Two-electron density-matrix bounds for CHOS with C–S at 2.1 Å, (7e, 6o)

The model geometry is planar Cs, with these bond lengths in Å: C–S 1.76; C–O 1.20; C–H 1.12. Angles: O–C–S 126°, H–C–S 110°. From there C–S is set to 2.1 Å, the pieces moving rigidly. H is the Coulomb Hamiltonian of 7 electrons in the 6 natural orbitals of a ²A′ CASSCF/def2-SVP solution, with 12 inner orbitals (10 a′, 2 a″) kept full. This finite model is defined by its integrals in double precision, and its lower bounds say nothing about the continuum.

Orbitals (Cs labels; main atomic weights; outer means beyond the valence shells):
1 (a′): S 3s
2 (a″): S 3pπ
3 (a′): σ(C–S); S 3p 58%, C 2p 27%
4 (a′): S 3p
5 (a′): σ*(C–S); S 3p 40%, C 2p 30%
6 (a″): outer S d

The determinant Φ with occupations |222100⟩ and unpaired spins up lies at −510.5552 hartree. E is H's lowest doublet eigenvalue, in millihartree (mEh) from there, and −E will be called the correlation energy. How closely does each positivity condition bound E, and what does it forbid?

Energy bounds are rounded outwards (lower ones down, upper ones up). The gaps and percentages that follow come from the printed numbers, and are rounded down where marked ≥.

⟨H⟩ is linear in the one- and two-electron density matrices (the moments), so its minimum under conditions that every state obeys is a lower bound, here certified in interval arithmetic. The minimizing moments are called the optimum. With annihilators a, occupations n = a†a and their total N, ⟨B†B⟩ ≥ 0 for any linear combination B of monomials aa (D), a†a† (Q) or a†a (G). For aaa (T1) or a†aa (T2), the three-electron terms cancel in ⟨B†B + BB†⟩ ≥ 0. With S_z = S = 1/2, the sum rules are ⟨X(N↑ − 4)⟩ = ⟨X(N↓ − 3)⟩ = ⟨XS₊⟩ = 0 for X = 1 or a†a. They fix 6 ↑↑, 12 ↑↓ and 3 ↓↓ electron pairs, and 1, 6 and 3 hole pairs. The 500 distinct moments fill blocks of these sizes.
operators | A′ | A″
D, Q, ΔS_z = 0 | 20 | 16
D, Q, ΔS_z = ±1 | 7 | 8
G, ΔS_z = 0 | 40 | 32
G, ΔS_z = ±1 | 20 | 16
T1, ΔS_z = ±1/2 | 44 | 46
T1, ΔS_z = ±3/2 | 8 | 12
T2, ΔS_z = ±1/2 | 156 | 150
T2, ΔS_z = ±3/2 | 44 | 46

H couples Φ by V = 140 mEh to a function with occupations |220120⟩ that lies Δ = 759 above it, so those two alone reach about Δ/2 − √(V² + Δ²/4) = −25. Full CI (108 ²A′ functions) gives a state Ψ with the leading weights |222100⟩ 0.959, |220120⟩ 0.027, |211111⟩ 0.0042, |221110⟩ 0.0027, |202102⟩ 0.0020, |112111⟩ 0.0017 and occupations 1.995, 1.989, 1.938, 1.000, 0.066, 0.013. Ψ proves E ≤ −42.2272 and is numerically exact, so a lower bound's gap to that is its own slack. Among cheaper upper bounds, CISD (45 functions) gives −41.42, CISDT (88 functions) gives −41.86 and CISDTQ (106 functions) gives −42.2272, with excitations counted by orbital occupations.

In the ladder, Pauli caps each spin orbital at one electron. An eigenvalue is the least value of a condition's mean square over B with coefficients of norm 1, and the last column has those below −10⁻⁵ of the next two conditions, at each optimum.
conditions | E ≥ | gap | gap over −E | seconds | eigenvalues
D | −2415 | 2372.7728 | 5619% | 0.1 | Q −2.4, G −8.3
D+Pauli | −1393 | 1350.7728 | 3199% | 0.1 | Q −1.0, G −3.2
DQ | −112.2 | 69.9728 | 166% | 0.2 | G −0.26, T1 −0.12
DG | −51.95 | 9.7228 | 23% | 0.2 | Q −0.026, T1 −0.021
DQG | −46.19 | 3.9628 | 9.4% | 0.3 | T1 −0.0044, T2 −0.0081
DQG+T1 | −43.570 | 1.3428 | 3.2% | 0.6 | T2 −0.0014
DQG+T2 | −42.2528 | 0.0256 | 0.061% | 2.6 | –
DQG+T1+T2 | −42.2528 | 0.0256 | 0.061% | 2.9 | –

D alone lets orbital 3 [σ(C–S)] hold 3.25 electrons, and Pauli closes 43% of the D gap.

The D+Pauli optimum violates Q, for example on orbitals 1 [S 3s] and 3 [σ(C–S)]. Take B₁ = a†₁↑a†₁↓ and B₂ = a†₃↑a†₃↓.
rounded mean of | Ψ | D+Pauli
B₁†B₁ = (1−n₁↑)(1−n₁↓) = 1 − n₁↑ − n₁↓ + n₁↑n₁↓ | 0.001 | 0.916
B₂†B₂ = (1−n₃↑)(1−n₃↓) = 1 − n₃↑ − n₃↓ + n₃↑n₃↓ | 0.028 | 0.411
B₁†B₂ = a₁↓a₁↑a†₃↑a†₃↓ = a†₃↑a†₃↓a₁↓a₁↑ | 0.004 | −1.427
In the last column the cross term's size exceeds the Cauchy–Schwarz limit √(0.916×0.411) = 0.614. For B = B₁ + B₂, ⟨B†B⟩ = 0.916 + 0.411 − 2×1.427 = −1.527, against 0.037 in Ψ. In all, Q closes 95% of the D+Pauli gap. Imposing this 2×2 block alone gives E ≥ −1362, or 2.4% of the gain from Q. All of Q on these 2 orbitals gives E ≥ −1228, or 13% of that gain.

The DQ optimum violates G, for example on orbitals 2 [S 3pπ], 3 [σ(C–S)], 5 [σ*(C–S)] and 6 [outer S d]. Take B₁ = a†₅↓a₃↓, B₂ = a†₃↑a₅↑ and B₃ = a†₂↓a₆↓.
rounded mean of | Ψ | DQ
B₁†B₁ = n₃↓(1−n₅↓) = n₃↓ − n₃↓n₅↓ | 0.966 | 0.914
B₂†B₂ = (1−n₃↑)n₅↑ = n₅↑ − n₃↑n₅↑ | 0.030 | 0.046
B₃†B₃ = (1−n₂↓)n₆↓ = n₆↓ − n₂↓n₆↓ | 0.005 | 0.026
B₁†B₂ = a†₃↓a₅↓a†₃↑a₅↑ = a†₃↑a†₃↓a₅↓a₅↑ | −0.161 | −0.247
B₁†B₃ = a†₃↓a₅↓a†₂↓a₆↓ = −a†₂↓a†₃↓a₆↓a₅↓ | −0.033 | −0.190
B₂†B₃ = a†₅↑a₃↑a†₂↓a₆↓ = −a†₂↓a†₅↑a₆↓a₃↑ | 0.007 | −0.004
For B = B₁ + 2B₂ + 2B₃, the last column gives ⟨B†B⟩ = 0.914 + 4×0.046 + 4×0.026 − 4×0.247 − 4×0.190 − 8×0.004 = −0.578, against 0.386 in Ψ. In all, G closes 94% of the DQ gap. Imposing this 3×3 block alone gives E ≥ −102.5, or 15% of the gain from G. All of G on these 4 orbitals gives E ≥ −62.12, or 76% of that gain.

The DG optimum violates Q, for example on orbitals 1 [S 3s], 3 [σ(C–S)] and 5 [σ*(C–S)]. Take B₁ = a†₅↑a†₅↓, B₂ = a†₃↑a†₃↓ and B₃ = a†₁↑a†₁↓.
rounded mean of | Ψ | DG
B₁†B₁ = (1−n₅↑)(1−n₅↓) = 1 − n₅↑ − n₅↓ + n₅↑n₅↓ | 0.962 | 0.953
B₂†B₂ = (1−n₃↑)(1−n₃↓) = 1 − n₃↑ − n₃↓ + n₃↑n₃↓ | 0.028 | 0.029
B₃†B₃ = (1−n₁↑)(1−n₁↓) = 1 − n₁↑ − n₁↓ + n₁↑n₁↓ | 0.001 | 0.004
B₁†B₂ = a₅↓a₅↑a†₃↑a†₃↓ = a†₃↑a†₃↓a₅↓a₅↑ | −0.161 | −0.170
B₁†B₃ = a₅↓a₅↑a†₁↑a†₁↓ = a†₁↑a†₁↓a₅↓a₅↑ | −0.024 | −0.058
B₂†B₃ = a₃↓a₃↑a†₁↑a†₁↓ = a†₁↑a†₁↓a₃↓a₃↑ | 0.004 | −0.003
For B = B₁ + 3B₂ + 3B₃, the last column gives ⟨B†B⟩ = 0.953 + 9×0.029 + 9×0.004 − 6×0.170 − 6×0.058 − 18×0.003 = −0.172, against 0.185 in Ψ. In all, Q closes 59% of the DG gap. Imposing this 3×3 block alone gives E ≥ −50.64, or 23% of the gain from Q. All of Q on these 3 orbitals gives E ≥ −50.00, or 34% of that gain.

The DQG optimum violates T1, for example on orbitals 1 [S 3s], 2 [S 3pπ] and 6 [outer S d]. For B = a₆↓a₂↓a₁↓ (braces are anticommutators), {B†, B} = n₁↓n₂↓n₆↓ + (1−n₁↓)(1−n₂↓)(1−n₆↓) = 1 − n₁↓ − n₂↓ − n₆↓ + n₁↓n₂↓ + n₁↓n₆↓ + n₂↓n₆↓ has the mean 0.001 in Ψ, but −0.003 in that optimum. In all, T1 closes 66% of the DQG gap. Imposing this inequality alone gives E ≥ −46.11, or 3.1% of the gain from T1. All of T1 on these 3 orbitals gives E ≥ −46.02, or 6.5% of that gain.

The DQG optimum violates T2, for example on orbitals 2 [S 3pπ], 3 [σ(C–S)] and 5 [σ*(C–S)]. For B = a†₂↓a₅↑a₃↓, {B†, B} = (1−n₂↓)n₃↓n₅↑ + n₂↓(1−n₃↓)(1−n₅↑) = n₂↓ − n₂↓n₃↓ − n₂↓n₅↑ + n₃↓n₅↑ has the mean 0.004 in Ψ, but −0.003 in that optimum. In all, T2 closes 99.4% of the DQG gap. Imposing this inequality alone gives E ≥ −46.17, or 0.5% of the gain from T2. All of T2 on these 3 orbitals gives E ≥ −46.03, or 4.1% of that gain.

The DQG+T1 optimum violates T2, for example on orbitals 2 [S 3pπ] and 6 [outer S d]. For B = a†₆↓a₆↑a₂↑, {B†, B} = n₂↑n₆↑(1−n₆↓) + (1−n₂↑)(1−n₆↑)n₆↓ = n₆↓ + n₂↑n₆↑ − n₂↑n₆↓ − n₆↑n₆↓ has the mean 0.0003 in Ψ, but −0.0006 in that optimum. In all, T2 closes 98% of the DQG+T1 gap. Imposing this inequality alone gives E ≥ −43.527, or 3.3% of the gain from T2. All of T2 on these 2 orbitals gives E ≥ −43.525, or 3.4% of that gain.

The optima's moments, here and above, are uncertified. In this selection, n with no arrow counts both spins, and S is an orbital's spin.
rounded mean of | Ψ | DQG+T1+T2 | DQG+T1 | DQG | DQ
n₁ | 1.995 | 1.995 | 1.994 | 1.991 | 1.960
n₂ | 1.989 | 1.989 | 1.981 | 1.962 | 1.859
n₃ | 1.938 | 1.938 | 1.935 | 1.935 | 1.870
n₄ | 1.000 | 1.000 | 1.007 | 1.027 | 1.120
n₅ | 0.066 | 0.066 | 0.070 | 0.070 | 0.131
n₆ | 0.013 | 0.013 | 0.014 | 0.016 | 0.060
a†₅↑a†₅↓a₃↓a₃↑ | −0.161 | −0.161 | −0.163 | −0.163 | −0.247
a†₆↑a†₆↓a₂↓a₂↑ | −0.046 | −0.046 | −0.050 | −0.053 | −0.180
a†₆↑a†₆↓a₃↓a₃↑ | −0.025 | −0.025 | −0.032 | −0.036 | −0.067
S₂·S₆ | −0.004 | −0.004 | −0.004 | −0.004 | 0.000

So −42.2528 ≤ E ≤ −42.2272. CISD provably holds at least 41.42/46.19 ≥ 89.6% of the correlation energy by DQG, and 41.42/42.2528 ≥ 98.0% by DQG+T1+T2.